Random springs in a harmonic triangular lattice: the zero-point energy

Atoms of mass 1 (A) and 2 (B) on an infinite triangular lattice with A atoms on one sublattice and B atoms on the other two move in two dimensions. A spring along the unit vector d costs ½K(d·(x_i − x_j))², with K = 1 to first neighbours (3 springs per atom). Independently, with probability 2/3, each spring has its stiffness multiplied by 3.
Bound the quantum ground-state energy per atom, e, with ħ = 1.

Bounds and ranges, including those in percent, are rounded outwards (lower ends down, upper ends up). Gaps and other percentages come from the printed bounds.

Let ξ = 1 or 3 be the factor on a spring's stiffness, so that ξ_k = ⟨ξᵏ⟩ = 7/3, 19/3, 55/3, 163/3. With D the force-constant matrix in mass-weighted coordinates, e = ½ tr √D per atom. This is 1.32126 to 1.32145 if every ξ = 1, and 2.28849 to 2.28881 if every ξ = 3. It is jointly concave in the ξ's and, as a trace norm, jointly convex in their square roots. By Jensen's inequality, the uniform crystal with ξ = 7/3 gives e ≤ 2.0186, and that with ξ = 2.214 ≤ ⟨√ξ⟩² gives e ≥ 1.9659. The latter is also the energy of two pure domains, up to rounding.

At most μ₀ = 2 modes per atom can have ω > 0. The moments μ_k = tr Dᵏ per atom are sums over closed walks on the springs. Staying on one has the weight K(1/m_i + 1/m_j), and stepping to another at the same atom ±K/m times the cosine of their angle. Using one spring j times brings a factor ξ_j:
μ₁ = 4ξ₁ = 28/3
μ₂ = (11/2)ξ₂ + 6ξ₁² = 135/2
μ₃ = (31/4)ξ₃ + (51/2)ξ₁ξ₂ + (43/8)ξ₁³ = 126835/216
μ₄ = (89/8)ξ₄ + 49ξ₁ξ₃ + (431/16)ξ₂² + (419/8)ξ₁²ξ₂ − (7/16)ξ₁⁴ = 451499/81

Now 2e sums ω over the modes, and μ_k sums ω²ᵏ. By Hölder's inequality, e ≤ ½√(μ₀μ₁) ≤ 2.1603 and e ≥ ½√(μ₁³/μ₂) ≥ 1.7352. Polynomials that are nonnegative for ω ≥ 0 and have no odd power beyond ω, summed over the modes, do better:
(ω − 1.5)²(ω − 3)²(ω² + 9ω + 24.75) = ω⁶ − 27ω⁴ + 379.6875ω² − 820.125ω + 501.1875 ≥ 0, so 1640.25e ≤ 501.1875μ₀ + 379.6875μ₁ − 27μ₂ + μ₃, or e ≤ 2.0185.
ω(ω − 2)²(ω − 3)²(31ω³ + 310ω² + 1111ω + 1500) = 31ω⁸ − 842ω⁶ + 8623ω⁴ − 50004ω² + 54000ω ≥ 0, so 108000e ≥ 50004μ₁ − 8623μ₂ + 842μ₃ − 31μ₄, or e ≥ 1.9099.

Such polynomials with n double roots need the moments up to μ_2n, and the best roots are Gauss nodes. The moments are exact, from an expansion in the fluctuations of ξ with the listed number of terms.
n | μ_2n/μ_(2n−1) | terms | e ≥ | e ≤ | gap/upper bound | seconds from n − 1 to n
2 | 9.49 | 1977 | 1.9181 | 2.0181 | 5.0% | 0.01
3 | 10.2 | 22315 | 1.9591 | 1.9993 | 2.0% | 0.07
4 | 10.6 | 233488 | 1.9745 | 1.9937 | 0.96% | 0.9
5 | 10.8 | 2355046 | 1.9804 | 1.9915 | 0.56% | 11
In all, 1.9804 ≤ e ≤ 1.9915.

The random mixture lies 0.7% to 1.3% above two pure domains. At other probabilities, with n = 4 or the domains for the lower bound:
probability | μ₁ | μ₂ | e ≥ | e ≤ | excess over domains
0.1 | 4.8 | 18.54 | 1.4179 (domains) | 1.4324 | at most 1.1%
0.25 | 6 | 30 | 1.5646 | 1.5873 | 0.08% to 1.56%
0.5 | 8 | 51.5 | 1.8140 | 1.8354 | 0.4% to 1.7%
0.75 | 10 | 76 | 2.0527 | 2.0706 | 0.2% to 1.2%
0.9 | 11.2 | 92.14 | 2.1917 (domains) | 2.2054 | at most 0.63%